Error bounds on the C4–C6 spin correlation in aniline

Aniline, C₆H₇N, is the planar ring C(NH₂)–CH–CH–CH–CH–CH, numbered 1 to 6 in that order, with N7 on C1. The ring atoms lie on a circle in the yz plane, with z pointing from its centre to C1 and numbers increasing from +z towards +y, and outside bonds are radial (120° angles within substituents). Its bonds, and their symmetric copies, are C1–C2 = 1.41, C2–C3 = 1.39, C3–C4 = 1.40, C1–N7 = 1.38, N–H = 1.01 and C–H = 1.09 Å. Ĥ is the Coulomb Hamiltonian of 8 π electrons (42 more are frozen) in 7 orbitals: π₁² π₂² π₃² π₄² of Hartree–Fock (RHF) in cc-pVDZ, and the 3 virtual π combinations closest to the STO-3G space. Its rounded integrals define a finite-basis problem, not the continuum one. Energies are in mEh, with totals counted from E(RHF) = −285.754 Eh. The Fock levels are π₁ −527 (30% on N7), π₂ −437 (40% on N7), π₃ −332 (27% each on C2 and C6), π₄ −277 (29% on C4), π₅ 250 (27% each on C3 and C5), π₆ 265 (36% on C1) and π₇ 479 (19% on C1). Percentages are uncertified weights of orbitals on atoms and, below, of vectors in excitations i → a of the RHF determinant (only the largest are listed).

ψ is the lowest of 260 ¹A₁ states (in C₂v), and A is the C4–C6 spin correlation, the scalar product of the π spins on the two atoms, averaged over its C₂v images. Operators are projected on these states. Atomic orbitals are the valence STO-3G functions, projected on the active orbitals and Löwdin-orthogonalized. Enclose ⟨A⟩ in ψ from the means E, a and standard deviations σ, Δ of Ĥ, A in trial states φ: the normalized Møller–Plesset wavefunctions through a given order. A sharp floor under the second level may be used. Bounds are rounded outwards. Widths are taken from the printed bounds; other table entries, intermediate steps and diagnostics use unrounded values.

As an exception, ratios quoted in the text come from the printed numbers. Bounds on sin θ and the margin after ± are rounded up, and the worst-case cos θ down.

On the ¹A₁ states, verified factorizations give A₋ = −0.5 ≤ A ≤ A₊ = 0.25. The determinant's Δ² = 0.153² is 17% π₃ π₄ → π₅ π₆, 13% π₂ π₃ → π₅ π₆ and 9.6% π₄² → π₇², and its σ² = 225² is 15% π₃ π₄ → π₅ π₆, 13% π₃² → π₅² and 8.8% π₄² → π₆². The second ¹A₁ level (73% π₄ → π₆), rounded down, is β = 281. A verified Cholesky factorization of Ĥ − β plus a rank-one term proves that only ψ lies below it (this step needs the whole matrix, and is not timed below).

Write ψ = φ cos θ + χ sin θ, with χ ⊥ φ. Any admixture of levels above β adds to the spread of φ's energy, so (Temple, Eckart) tan θ ≤ σ/(β − E), which for order 1 is 95.50/(281 + 49.9): at worst, sin θ = 0.278 and cos θ = 0.9605. If B ⪰ 0 has mean b in φ, Cauchy–Schwarz gives ⟨B⟩ ≥ ⟨ψ|B|φ⟩²/b ≥ (b cos θ − Δ sin θ)²/b for a positive bracket (Weinhold). Here a = 0.0153 and Δ = 0.1618. For B = A + 0.5 the bracket is 0.5153×0.9605 − 0.1618×0.278 = 0.4500, so ⟨A⟩ ≥ −0.5 + 0.4500²/0.5153 ≈ −0.11. For B = 0.25 − A the bracket is 0.2347×0.9605 − 0.1618×0.278 = 0.1804, so ⟨A⟩ ≤ 0.25 − 0.1804²/0.2347 ≈ 0.112. Without Δ, the bound a ± (A₊ − A₋) sin θ = 0.0153 ± 0.208 is 1.9 times as wide.

The same steps for each trial state, with the milliseconds taken to find it, give:
φ | dimension | ms | E | σ | a | Δ | sin θ ≤ | lower | upper
RHF | 1 | <0.1 | 0.0 | 225 | −0.0022 | 0.153 | 0.625 | −0.328 | 0.210
order 1 | 51 | 0.1 | −49.9 | 95.5 | 0.0153 | 0.162 | 0.278 | −0.107 | 0.112
order 2 | 222 | 0.2 | −59.4 | 52.5 | 0.0272 | 0.164 | 0.153 | −0.034 | 0.080
order 3 | 260 | 0.2 | −62.2 | 30.0 | 0.0347 | 0.165 | 0.0872 | 0.002 | 0.064
order 4 | 260 | 0.3 | −63.1 | 17.0 | 0.0390 | 0.165 | 0.0494 | 0.021 | 0.056
order 6 | 260 | 0.3 | −63.5 | 5.10 | 0.0429 | 0.165 | 0.0149 | 0.0378 | 0.0478
order 8 | 260 | 0.4 | −63.5 | 1.35 | 0.0439 | 0.165 | 0.00391 | 0.0426 | 0.0453

The RHF value, −0.00218, is first excluded by order 3, and order 8 proves that correlation in this space raises ⟨A⟩ by 0.0447 to 0.0475. ⟨A⟩ is positive, as order 3 is the first to prove; RHF has it wrong. The width at order 8 is 5.8% of 0.0464, the distance from RHF's −0.0022 to the uncertified true 0.0442.

Diagonalization (uncertified) gives E₀ = −63.52 and ⟨A⟩ = 0.04416, and locates the slack. For some of the trial states, the table compares the bound on sin θ that an exact E₀ would allow with the true value, and then shows what the error χ is made of and how much it changes ⟨A⟩:
φ | E − E₀ | Eckart's √((E − E₀)/(β − E₀)) | true sin θ | χ | cosine of χ and (A − a)φ | linear term, sin 2θ ⟨χ, Aφ⟩ | ⟨A⟩ − a
order 1 | 14 | 0.20 | 0.15 | 83% doubles | 0.56 | 0.027 | 0.029
order 2 | 4.1 | 0.11 | 0.084 | 75% doubles | 0.60 | 0.016 | 0.017
order 3 | 1.3 | 0.062 | 0.047 | 69% doubles | 0.61 | 0.0094 | 0.0095
order 4 | 0.38 | 0.034 | 0.025 | 63% doubles | 0.62 | 0.0051 | 0.0051
order 6 | 0.029 | 0.0093 | 0.0066 | 52% doubles | 0.60 | 0.0013 | 0.0013

At order 2, the bound on sin θ is 1.8 times the truth: it allows for an error only 345 above E₀, while the root-mean-square excitation is 626.

With order 8's sin θ ≤ 0.00391, the same quantity at some other places (* averaged over equivalent places) is bounded too:
place | range | RHF | a | Δ | lower | upper
C1–C2* | [−0.5, 0.25] | −0.1395 | −0.2012 | 0.238 | −0.2032 | −0.1993
C2–C3* | [−0.75, 0.25] | −0.1735 | −0.2474 | 0.256 | −0.2495 | −0.2454
C3–C4* | [−0.5, 0.25] | −0.1618 | −0.2344 | 0.235 | −0.2363 | −0.2325
C1–N7 | [−0.75, 0.25] | −0.057 | −0.0535 | 0.194 | −0.0551 | −0.0519
C1–C3* | [−0.5, 0.25] | −0.0002 | 0.0392 | 0.167 | 0.0379 | 0.0406
C1–C4 | [−0.75, 0.25] | −0.035 | −0.0740 | 0.321 | −0.0766 | −0.0714
C2–C5* | [−0.75, 0.25] | −0.0379 | −0.0798 | 0.236 | −0.0817 | −0.0779

This proves the order C2–C3 < C3–C4 < C1–C2 < C2–C5 < C1–C4 < C1–N7 < C1–C3 < C4–C6, whereas RHF puts C1–C3 above C4–C6.